Exactly solvable pieces for the spin-1 Heisenberg model on a planar tiling (3.4³; 4³.6), J = (1/2, 1, 3/4)

Spins 1 sit on an infinite planar tiling with the polygons (3.4³; 4³.6) around its vertices. Its 2D cell has twelve sites (A1 to A6, B1 to B6), and B2(0,−1) is B2 shifted by (0,−1) cells. Each cell's 24 bonds form three symmetry classes:
class 1, J₁ = 1/2: A1–B2(0,−1), A1–B6, A2–B1, A2–B4, A3–B3, A3–B5(−1,1), A4–B1, A4–B4, A5–B2, A5–B6(0,1), A6–B3(1,−1), A6–B5 (making squares)
class 2, J₂ = 1: B1–B2, B1–B3, B2–B3, B4–B5, B4–B6, B5–B6 (making triangles)
class 3, J₃ = 3/4: A1–A2, A1–A6(−1,0), A2–A3, A3–A5(−1,0), A4–A5, A4–A6 (making hexagons)
H = Σ J Sᵢ·Sⱼ counts each bond once, with ħ = 1. Bound the ground-state energy per site, e.

Decimal bounds are rounded outwards (lower ones down, upper ones up). Gaps and percentages come from the printed numbers.

Let cₖ be the mean of ⟨S·S⟩ over class k. The classes have 1, 1/2 and 1/2 bonds per site, so e = (1/2)c₁ + (1/2)c₂ + (3/8)c₃. An operator inequality on a small piece, averaged over its symmetry copies, constrains c₁, c₂ and c₃ in any state. Minimizing e under such constraints gives a lower bound. A piece's sites are numbered as listed, and a sum of spins shares its letter with its quantum number.

Single bonds allow −2 ≤ c₁, c₂, c₃ ≤ 1, so e ≥ −11/4, with the optimum c = (−2, −2, −2).

Stars.
(a) On the three-arm star {A1, A2, B6, A6(−1,0)}, K = S₂+S₃+S₄ and T = S₁+K give S₁·K = (1/2)T(T+1) − (1/2)K(K+1) − 1, with minimum −4 at (K, T) = (3, 2) (next −3 at (2, 1), then −2 at (1, 0)). Its bonds 1–3 (class 1) and 1–2, 1–4 (class 3) give c₁ + 2c₃ ≥ −4, which the last optimum's −6 violates.
(b) The three-arm star {B1, A2, B2, B3} has the levels of (a). Its bonds 1–2 (class 1) and 1–3, 1–4 (class 2) give c₁ + 2c₂ ≥ −4, which the last optimum's −6 violates.
(c) On the four-arm star {A1, A2, B6, A6(−1,0), B2(0,−1)}, K = S₂+S₃+S₄+S₅ and T = S₁+K give S₁·K = (1/2)T(T+1) − (1/2)K(K+1) − 1, with minimum −5 at (K, T) = (4, 3) (next −4 at (3, 2), then −3 at (2, 1)). Its bonds 1–3, 1–5 (class 1) and 1–2, 1–4 (class 3) give 2c₁ + 2c₃ ≥ −5, which the last optimum's −8 violates.
By (a), (b) and (c), e = (1/8)(c₁ + 2c₃) + (1/4)(c₁ + 2c₂) + (1/16)(2c₁ + 2c₃) ≥ −1/2 − 1 − 5/16 = −29/16, now at c = (−1, −3/2, −3/2).

Simplices.
(d) On the triangle {B1, B2, B3}, T = S₁+S₂+S₃ gives S₁·S₂ + S₁·S₃ + S₂·S₃ = (1/2)T(T+1) − 3, with minimum −3 at T = 0 (next −2 at 1, then 0 at 2). Its three bonds of class 2 give 3c₂ ≥ −3, which the last optimum's −9/2 violates.
The new optimum also rests on a piece of an earlier kind.
(e) On the two-arm star {A1, B6, B2(0,−1)}, K = S₂+S₃ and T = S₁+K give S₁·K = (1/2)T(T+1) − (1/2)K(K+1) − 1, with minimum −3 at (K, T) = (2, 1) (next −2 at (1, 0), then −1 at (1, 1) and (2, 2)). Its two bonds of class 1 give 2c₁ ≥ −3, which the last optimum's −2 satisfies.
By (e), (c) and (d), e = (1/16)(2c₁) + (3/16)(2c₁ + 2c₃) + (1/6)(3c₂) ≥ −3/16 − 15/16 − 1/2 = −13/8, now at c = (−3/2, −1, −1).

Complete multipartite pieces gain nothing, as c = (−3/2, −1, −1) still satisfies both inequalities kept for these pieces: 2c₁ + c₂ + c₃ ≥ −6, from equal weights on the square {A1, B4, A2, B6} (opposite corners first); and 4c₁ ≥ −6, from equal weights on the square {A1, A5(0,−1), B6, B2(0,−1)} (opposite corners first).

Pieces with weighted inner bonds.
(f) On the tailed triangle {B1, A2, B2, B3}, K = S₃+S₄, L = S₂+K and T = S₁+L give S₁·L + S₃·S₄ = (1/2)T(T+1) − (1/2)L(L+1) + (1/2)K(K+1) − 3, with minimum −4 at (K, L, T) = (0, 1, 0) and (1, 2, 1) (next −3). Its bonds 1–2 (class 1) and 1–3, 1–4, 3–4 (class 2) give c₁ + 3c₂ ≥ −4, which the last optimum's −9/2 violates.
By (c), (d) and (f), e = (3/16)(2c₁ + 2c₃) + (1/24)(3c₂) + (1/8)(c₁ + 3c₂) ≥ −15/16 − 1/8 − 1/2 = −25/16, now at c = (−1, −1, −3/2).

Trial states give upper bounds.
Point the spins in a plane, with A1 at 0°, A2 at 165°, A3 at 0°, A4 at 115°, A5 at 280°, A6 at 280°, B1 at 320°, B2 at 80°, B3 at 200°, B4 at 320°, B5 at 80°, B6 at 200°, and turn them by 115° and 235° per cell along the two axes. Then c₁ = (1/2)cos 155° + (1/2)cos 160°, c₂ = cos 120° and c₃ = cos 165°, so e ≤ −1.0737.
Put A2, A5, A6, B3 and B6 down and A1, A3, A4, B1, B2, B4 and B5 up, reversing with each step along the second axis. Then 10 of 12, 4 of 6 and 6 of 6 bonds are antiparallel, so c = (−2/3, −1/3, −1) and e ≤ −7/8 = −0.875.
On each antiparallel bond, with i up and j down, now apply exp(−2iθ SˣᵢSʸⱼ), and write s = sin θ, u = cos θ. These gates commute, and a partner of spin S shortens a site's mean spin by u^(2S). Summing 2S over a site's partners gives m = 8 (A1, A2, A3, A5, A6, B3, B6), 4 (A4, B1, B4) and 6 (B2, B5). With g = uᵐ⁻¹, a gated bond's ⟨S·S⟩ is multiplied by gᵢgⱼ + s(gᵢ + gⱼ), and any other's by u^(2S) for each partner that its ends don't share:
  c₁ = (1/6)u⁸ − (1/6)u¹⁰ − (1/3)u¹² − (1/3)u¹⁴ − (1/6)su³ − (1/3)su⁵ − (7/6)su⁷
  c₂ = (1/3)u⁶ − (1/3)u¹⁰ − (1/3)u¹² − (1/3)su³ − (1/3)su⁵ − (2/3)su⁷
  c₃ = −(1/3)u¹⁰ − (2/3)u¹⁴ − (1/3)su³ − (5/3)su⁷
At s = 0.17, c ≈ (−0.8055, −0.4713, −1.1407) and e ≤ −1.0661.
Or isolate the bonds {A1, A2}, {A3, A5(−1,0)} and {A4, A6} and the triangles {B1, B2, B3} and {B4, B5, B6}, repeated in every cell. Rotation-averaged ground states make all other bonds vanish. On {B1, B2, B3}, the levels are those of (d). So e ≤ (−3 × 3/2 − 2 × 3)/12 = −7/8 = −0.875.

Each row keeps the pieces above it, except in the last column. Gaps run from the exact fractions above to the −1.0737 of the coplanar state, relative to its magnitude.
pieces added | inequalities kept for these pieces (the strongest for each left side) | e ≥ | gap | e ≥ from these and single bonds
single bonds | 6 | −2.7500 | 156% | −2.7500
stars | 9 | −1.8125 | 69% | −1.8125
simplices | 1 | −1.6250 | 51% | −2.2500
complete multipartite pieces | 2 | −1.6250 | 51% | −2.2500
pieces with weighted inner bonds | 10 | −1.5625 | 46% | −1.8500
The last column also rests on:
  4c₁ + 5c₂ ≥ −9, from weights 2 (1–2, 1–3, 1–4, 1–5) and 1 (4–5) on the 5-site piece {B1, A2, A4, B2, B3}
  for simplices, e = (1/2)c₁ + (3/8)c₃ + (1/6)(3c₂) ≥ −1 − 3/4 − 1/2 = −9/4
  for complete multipartite pieces, e = (1/4)c₂ + (1/8)c₃ + (1/4)(2c₁ + c₂ + c₃) ≥ −1/2 − 1/4 − 3/2 = −9/4
  for pieces with weighted inner bonds, e = (1/10)c₁ + (3/8)c₃ + (1/10)(4c₁ + 5c₂) ≥ −1/5 − 3/4 − 9/10 = −37/20
Of the inequalities kept in all rows together, 13 aren't printed above, as no bound in the table needs them.

So −1.5625 ≤ e ≤ −1.0737. The coplanar state, with c ≈ (−0.9230, −0.5, −0.9659), leaves slack 1.2222 in (c), 1.5000 in (d) and 1.5770 in (f). Multiplied by 3/16, 1/24 and 1/8, that is 47%, 13% and 40% of the gap of 0.4888. With e ≤ −1.0737, single bonds and the lettered inequalities force −1.500 ≤ c₁ ≤ 0.353; −1.000 ≤ c₂ ≤ 0.103; c₃ ≤ 0.248.

Varying J₁ alone also uses:
  2c₃ ≥ −3, from equal weights on the two-arm star {A1, A2, A6(−1,0)}
  4c₁ + 5c₂ ≥ −9, as above
The bound is then a broken line:
J₁ | optimal c | e ≥
0 to 31/40 | (−1, −1, −3/2) | −17/16 − J₁
31/40 to 2 | (−3/2, −3/5, −1) | −27/40 − (3/2)J₁